Uncertainty principles compared for a three-term power-law potential in three dimensions

(a) A particle in three dimensions has H = −∇² + V with V = r³/4 + 2r − 4/r (ħ²/2m = 1). E₀ is its lowest energy with angular momentum ℓ = 2. Find which inequalities for the kinetic energy T bound E₀, and how well.
(b) As in (a), with V = r³ + 2r − 4/r.

Bounds are rounded outwards (lower ones down, upper ones up). Gaps and percentages come from the rounded numbers as printed.

(a) Writing ψ = r²Yf(r), with Y a spherical harmonic, makes f a radial function in 7 dimensions, with ∇²f = f″ + 6f′/r and weight r⁶.

The radial field r^q has divergence (q + 6)r^(q − 1), so Cauchy–Schwarz gives 4T⟨r^(2q)⟩ ≥ (q + 6)²⟨r^(q − 1)⟩². The power means ⟨r^k⟩^(1/k) grow with k.

Hardy, q = −1. T ≥ (25/4)⟨1/r²⟩, so H ≥ U = r³/4 + 2r − 4/r + 25/(4r²), and
  r²(U − 15/4) = r⁵/4 + 2r³ − 15r²/4 − 4r + 25/4 = r(r − 4/3)²(r²/4 + 2r/3 + 10/3) + (427/108)(r − 536/427)² + 929/46116 ≥ 0
gives E₀ ≥ 15/4 = 3.75.

Coulomb, q = 0. With s = 1/⟨1/r⟩, T ≥ 9/s², while ⟨r³⟩ ≥ s³, ⟨r⟩ ≥ s and ⟨1/r⟩ = 1/s. So ⟨H⟩ ≥ F = s³/4 + 2s − 4/s + 9/s², and
  s²(F − 31/6) = s⁵/4 + 2s³ − 31s²/6 − 4s + 9 = (s − 3/2)²(s³/4 + 3s²/4 + 59s/16 + 1175/384) + (147/128)(s − 19/14)² ≥ 0
gives E₀ ≥ 31/6 > 5.16.

Heisenberg, q = 1. With s = √⟨r²⟩, T ≥ 49/(4s²). But ⟨r⟩ ≤ s and ⟨1/r⟩ ≥ 1/s point the wrong way for 2r and −4/r, so the minimum of s³/4 + 2s − 4/s + 49/(4s²), about 6.498, is not shown to be a bound. Numerically it lies above E₀.

Sharing T. A share α holds off the attraction, as αT − 4⟨1/r⟩ ≥ −4/(9α) by q = 0, and the rest uses q = 1/2, with s = ⟨r⟩ and T ≥ 169/(16s²). The best share is near 0.32. For α = 1/3 the rest is at least F = s³/4 + 2s + 169/(24s²), and
  s²(F − 139/20) = s⁵/4 + 2s³ − 139s²/20 + 169/24 = (s − 31/20)²(s³/4 + 31s²/40 + 6083s/1600 + 22791/8000) + (1/8)(s − 5/4)² + 1281s/128000 + 18547/9600000 ≥ 0
gives E₀ ≥ −4/3 + 139/20 = 337/60 > 5.61.

Upper bound. The mean energy of any trial state is at least E₀. The state f = e^(−a²r²/2) has ⟨rⁿ⁺²⟩/⟨rⁿ⟩ = (n + 7)/(2a²) and ⟨r⟩ = 16/(5√π·a), and kinetic energy 7a²/2. So ⟨H⟩ = 7a²/2 + 16/(5√π·a³) + 32/(5√π·a) − 64a/(15√π), which has a minimum near a = 1.16, and a = 7/6 gives E₀ ≤ 343/72 + 3456/(1715√π) + 192/(35√π) − 224/(45√π) < 6.19.

So 5.61 ≤ E₀ ≤ 6.19, a gap of 12% of the kinetic energy (4.73). Numerically (uncertified) E₀ ≈ 6.166. On the same scale the lower bounds 3.75, 5.16 and 5.61 miss it by 51%, 21% and 12%, and the upper by 0.51%.

(b) Hardy, q = −1. T ≥ (25/4)⟨1/r²⟩, so H ≥ U = r³ + 2r − 4/r + 25/(4r²), and
  r²(U − 151/30) = r⁵ + 2r³ − 151r²/30 − 4r + 25/4 = r(r − 9/8)²(r² + 9r/4 + 371/64) + (9911/1920)(r − 11/10)² + 6047r/307200 + 769/192000 ≥ 0
gives E₀ ≥ 151/30 > 5.033.

Coulomb, q = 0. With s = 1/⟨1/r⟩, T ≥ 9/s², while ⟨r³⟩ ≥ s³, ⟨r⟩ ≥ s and ⟨1/r⟩ = 1/s. So ⟨H⟩ ≥ F = s³ + 2s − 4/s + 9/s², and
  s²(F − 7) = s⁵ + 2s³ − 7s² − 4s + 9 = (s − 5/4)²(s³ + 5s²/2 + 107s/16 + 1467/256) + (21/256)(s − 3/4)² ≥ 0
gives E₀ ≥ 7.

Heisenberg, q = 1. With s = √⟨r²⟩, T ≥ 49/(4s²). But ⟨r⟩ ≤ s and ⟨1/r⟩ ≥ 1/s point the wrong way for 2r and −4/r, so the minimum of s³ + 2s − 4/s + 49/(4s²), about 8.917, is not shown to be a bound. Numerically it lies above E₀.

Sharing T. A share α holds off the attraction, as αT − 4⟨1/r⟩ ≥ −4/(9α) by q = 0, and the rest uses q = 1/2, with s = ⟨r⟩ and T ≥ 169/(16s²). The best share is near 0.27. For α = 1/4 the rest is at least F = s³ + 2s + 507/(64s²), and
  s²(F − 189/20) = s⁵ + 2s³ − 189s²/20 + 507/64 = (s − 13/10)²(s³ + 13s²/5 + 707s/100 + 26653/6000) + (23/240)(s − 52/25)² ≥ 0
gives E₀ ≥ −16/9 + 189/20 = 1381/180 > 7.672.

Upper bound. The state f = e^(−a²r²/2) has ⟨rⁿ⁺²⟩/⟨rⁿ⟩ = (n + 7)/(2a²) and ⟨r⟩ = 16/(5√π·a), and kinetic energy 7a²/2. So ⟨H⟩ = 7a²/2 + 64/(5√π·a³) + 32/(5√π·a) − 64a/(15√π), which has a minimum near a = 1.40, and a = 7/5 gives E₀ ≤ 343/50 + 1600/(343√π) + 32/(7√π) − 448/(75√π) < 8.701.

So 7.672 ≤ E₀ ≤ 8.701, a gap of 15% of the kinetic energy (6.91). Numerically (uncertified) E₀ ≈ 8.6913. On the same scale the lower bounds 5.033, 7.000 and 7.672 miss it by 53%, 24% and 15%, and the upper by 0.14%.